A one-dimensional cluster A₂B₂C with contact forces

The real line holds two bosons A of mass 2, two bosons B of mass 4 and one particle C of mass 5. H = Σpᵢ²/2mᵢ + Σgᵢⱼδ(xᵢ − xⱼ) over ten pairs (ħ = 1), where g(AA) = −1, g(AB) = −1, g(AC) = −4, g(BB) = −1 and g(BC) = 0. Is A₂B₂C stable, and where is the bottom E of its spectrum?

Decimal bounds, including those on the margin of stability, are rounded outwards (lower ones down, upper ones up). Percentages come from the printed bounds.

A pair of reduced mass μ has the cusp exp(−κ|x|), with κ = −μg: κ(AA) = 1 × 1 = 1, κ(AB) = 1 × 4/3 = 4/3, κ(AC) = 4 × 10/7 = 40/7, κ(BB) = 1 × 2 = 2 and κ(BC) = 0 × 20/9 = 0. So A₂ is bound at −½ × 1 × 1 = −1/2, AB is bound at −½ × 4/3 × 1 = −2/3, AC is bound at −½ × 40/7 × 4 = −80/7 and B₂ is bound at −½ × 2 × 1 = −1.

Hall–Post: the internal kinetic energy is the sum of the pairs' relative ones with weights (mᵢ + mⱼ)/17, and each weight divides that pair's energy. That gives E ≥ −(1/2)/(4/17) − 4 × (2/3)/(6/17) − 2 × (80/7)/(7/17) − 1/(8/17) = −118745/1764 ≥ −67.3158.

Barta: E is at least the least Hψ/ψ of any positive ψ. The product ψ of the ten cusps cancels every δ, and decays in each gap at the rate a = Σκ of the pairs spanning it. With vᵢ = −∂ᵢ ln ψ/mᵢ, the 16 orderings up to reflection have
ordering | a | v | Hψ/ψ = −Σ½mv² | probability, rounded to sum to 1
AABBC | 197/21, 352/21, 338/21, 80/7 | −197/42, −155/42, 1/6, 7/6, 16/7 | −5043/98 | 0.0127
AABCB | 197/21, 352/21, 338/21, 14/3 | −197/42, −155/42, 1/6, 16/7, 7/6 | −5043/98 | 0.0312
AACBB | 197/21, 352/21, 16/3, 14/3 | −197/42, −155/42, 16/7, 1/6, 7/6 | −5043/98 | 0.0941
ABABC | 197/21, 239/21, 338/21, 80/7 | −197/42, −1/2, −33/14, 7/6, 16/7 | −12889/294 | 0.0187
ABACB | 197/21, 239/21, 338/21, 14/3 | −197/42, −1/2, −33/14, 16/7, 7/6 | −12889/294 | 0.0459
ABBAC | 197/21, 239/21, 197/21, 80/7 | −197/42, −1/2, 1/2, −43/42, 16/7 | −32731/882 | 0.0322
ABBCA | 197/21, 239/21, 197/21, 197/21 | −197/42, −1/2, 1/2, 0, 197/42 | −39691/882 | 0.0392
ABCAB | 197/21, 239/21, 239/21, 14/3 | −197/42, −1/2, 0, 47/14, 7/6 | −10729/294 | 0.0649
ABCBA | 197/21, 239/21, 239/21, 197/21 | −197/42, −1/2, 0, 1/2, 197/42 | −39691/882 | 0.0162
ACABB | 197/21, 197/21, 16/3, 14/3 | −197/42, 0, 85/42, 1/6, 7/6 | −8489/294 | 0.1681
ACBAB | 197/21, 197/21, 239/21, 14/3 | −197/42, 0, −1/2, 47/14, 7/6 | −10729/294 | 0.0788
BAABC | 14/3, 239/21, 338/21, 80/7 | −7/6, −47/14, −33/14, 7/6, 16/7 | −31163/882 | 0.0377
BAACB | 14/3, 239/21, 338/21, 14/3 | −7/6, −47/14, −33/14, 16/7, 7/6 | −31163/882 | 0.0923
BABAC | 14/3, 239/21, 197/21, 80/7 | −7/6, −47/14, 1/2, −43/42, 16/7 | −2803/98 | 0.0647
BACAB | 14/3, 239/21, 239/21, 14/3 | −7/6, −47/14, 0, 47/14, 7/6 | −24683/882 | 0.0653
BBAAC | 14/3, 16/3, 197/21, 80/7 | −7/6, −1/6, −85/42, −43/42, 16/7 | −6169/294 | 0.1380
The least value, in AABBC, AABCB and AACBB, proves E ≥ −5043/98 ≥ −51.4592. The probabilities go as 1/Πa, halved for ABCBA and BACAB with no separate mirror image, and averaging with their unrounded values gives E ≤ −34.8863.

The v need not be a gradient. Squaring ∂ᵢ + mᵢvᵢ proves E ≥ −max Σ½mv² whenever the separation speeds of two neighbours, before and after their exchange, add up to at least −2g: 2 for AA, 2 for AB, 8 for AC, 2 for BB and 0 for BC. The optimum rounds to this, with v reversed and negated in mirror images.
ordering | v | Σ½mv²
AABBC | −4.05, −3.05, 0.15, 1.15, 1.81 | 36.58525
AABCB | −4.09, −3.09, 0.35, 1.74, 1.08 | 36.423
AACBB | −4.1, −3.1, 1.65, 0.26, 1.26 | 36.53665
ABABC | −4.11, −0.82, −2.02, 1.23, 2.12 | 36.5791
ABACB | −4.14, −0.69, −2.13, 2.1, 1.21 | 36.5819
ABBAC | −4.11, −0.83, 0.17, −1.08, 2.61 | 36.52435
ABBCA | −4.09, −0.58, 0.42, 0.03, 4.34 | 36.59155
ABCAB | −4.4, −0.55, −0.38, 3.39, 1.54 | 36.5613
ABCBA | −4.24, −0.39, 0, 0.39, 4.24 | 36.5636
ACABB | −4.76, −0.89, 2.36, 0.66, 1.66 | 36.58985
ACBAB | −4.49, −0.37, −0.54, 3.16, 1.65 | 36.51615
BAABC | −1.73, −3.02, −2.02, 1.28, 2.37 | 36.50565
BAACB | −1.64, −3.09, −2.09, 2.37, 1.28 | 36.61445
BABAC | −1.74, −3.02, 0.25, −1.05, 2.83 | 36.42535
BACAB | −1.69, −3.54, 0, 3.54, 1.69 | 36.4876
BBAAC | −1.72, −0.72, −1.99, −0.99, 3.14 | 36.5428
In ACABB, for instance, AC has 3.87 + 4.13 = 8 with CAABB, CA has 3.25 + 4.75 = 8 with AACBB, AB has −1.7 + 3.7 = 2 with ACBAB and BB has 2 × 1 = 2. Hence E ≥ −36.61445.

For an upper bound, let the rate in a gap depend freely on the two groups that it separates: a = 8.9 for A–AB₂C, 5.8 for B–A₂BC, 13.3 for C–A₂B₂, 15.5 for A₂–B₂C, 12.2 for AB–ABC, 11.4 for AC–AB₂, 7.4 for B₂–A₂C and 16.4 for BC–A₂B.
ordering | probability, rounded to sum to 1 | v | Σ½mv² | contacts Σga
AABBC | 0.0199 | −4.45, −3.3, −0.225, 0.775, 2.66 | 49.68 | −8.9 − 15.5 − 16.4 = −40.8
AABCB | 0.0456 | −4.45, −3.3, −0.225, 2.12, 1.45 | 46.23 | −8.9 − 15.5 = −24.4
AACBB | 0.1011 | −4.45, −3.3, 1.62, 0.4, 1.45 | 41.78 | −8.9 − 62 − 5.8 = −76.7
ABABC | 0.0253 | −4.45, −0.825, −2.1, 0.775, 2.66 | 44.46 | −8.9 − 12.2 − 16.4 = −37.5
ABACB | 0.0579 | −4.45, −0.825, −2.1, 2.12, 1.45 | 41.01 | −8.9 − 12.2 − 65.6 = −86.7
ABBAC | 0.0364 | −4.45, −0.825, 0.2, −0.95, 2.66 | 39.84 | −8.9 − 12.2 − 11.4 − 53.2 = −85.7
ABBCA | 0.0543 | −4.45, −0.825, 0.2, 0.5, 4.45 | 41.67 | −8.9 − 12.2 − 35.6 = −56.7
ABCAB | 0.0779 | −4.45, −0.825, 0, 3.2, 1.45 | 35.61 | −8.9 − 48.8 − 5.8 = −63.5
ABCBA | 0.0254 | −4.45, −0.825, 0, 0.825, 4.45 | 42.33 | −8.9 − 8.9 = −17.8
ACABB | 0.1375 | −4.45, −0.5, 2, 0.4, 1.45 | 28.95 | −35.6 − 45.6 − 7.4 − 5.8 = −94.4
ACBAB | 0.0834 | −4.45, −0.5, −0.2, 3.2, 1.45 | 34.95 | −35.6 − 12.2 − 5.8 = −53.6
BAABC | 0.0388 | −1.45, −3.2, −2.1, 0.775, 2.66 | 37.75 | −5.8 − 12.2 − 16.4 = −34.4
BAACB | 0.0889 | −1.45, −3.2, −2.1, 2.12, 1.45 | 34.30 | −5.8 − 12.2 − 65.6 = −83.6
BABAC | 0.0558 | −1.45, −3.2, 0.2, −0.95, 2.66 | 33.12 | −5.8 − 12.2 − 11.4 − 53.2 = −82.6
BACAB | 0.0598 | −1.45, −3.2, 0, 3.2, 1.45 | 28.89 | −5.8 − 48.8 − 48.8 − 5.8 = −109.2
BBAAC | 0.0920 | −1.45, −0.4, −2, −0.95, 2.66 | 27.12 | −5.8 − 7.4 − 11.4 − 53.2 = −77.8
The unrounded entries give E ≤ −35.8959, and sums of 3, 8 and 24 such functions, with identical particles told apart and then symmetrized, give −35.9639, −36.0751 and −36.1479 (3.6 s).

Against E ≤ −36.1479, relative gaps are 86% for Hall–Post, 42% for Barta and 1.1% for the unrounded v, whose bound is −36.5442 (50 ms). Uncertified, the optimum's multipliers (and the trial state) give probability 0.115 (0.129) to ACABB, 0.111 (0.102) to AACBB and 0.086 (0.090) to BAACB, the trial state's three likeliest orderings, while ⟨δ⟩ is 4.06 (4.06) for AA, 3.44 (3.28) for AB, 6.49 (6.45) for AC, 3.35 (3.35) for BB and 3.14 (3.31) for BC.

The same bound on the fragments gives thresholds of at least −30.1817 for B + A₂BC, at least −27.6399 for B₂ + A₂C, at least −15.7284 for A + AB₂C, at least −14.5277 for AC + AB₂, at least −13.2742 for AB + ABC, at least −6.9191 for C + A₂B₂, at least −2.4445 for BC + A₂B and at least −1.5001 for A₂ + B₂C. So A₂B₂C is stable, by at least 5.9662, or about 17% of |E|.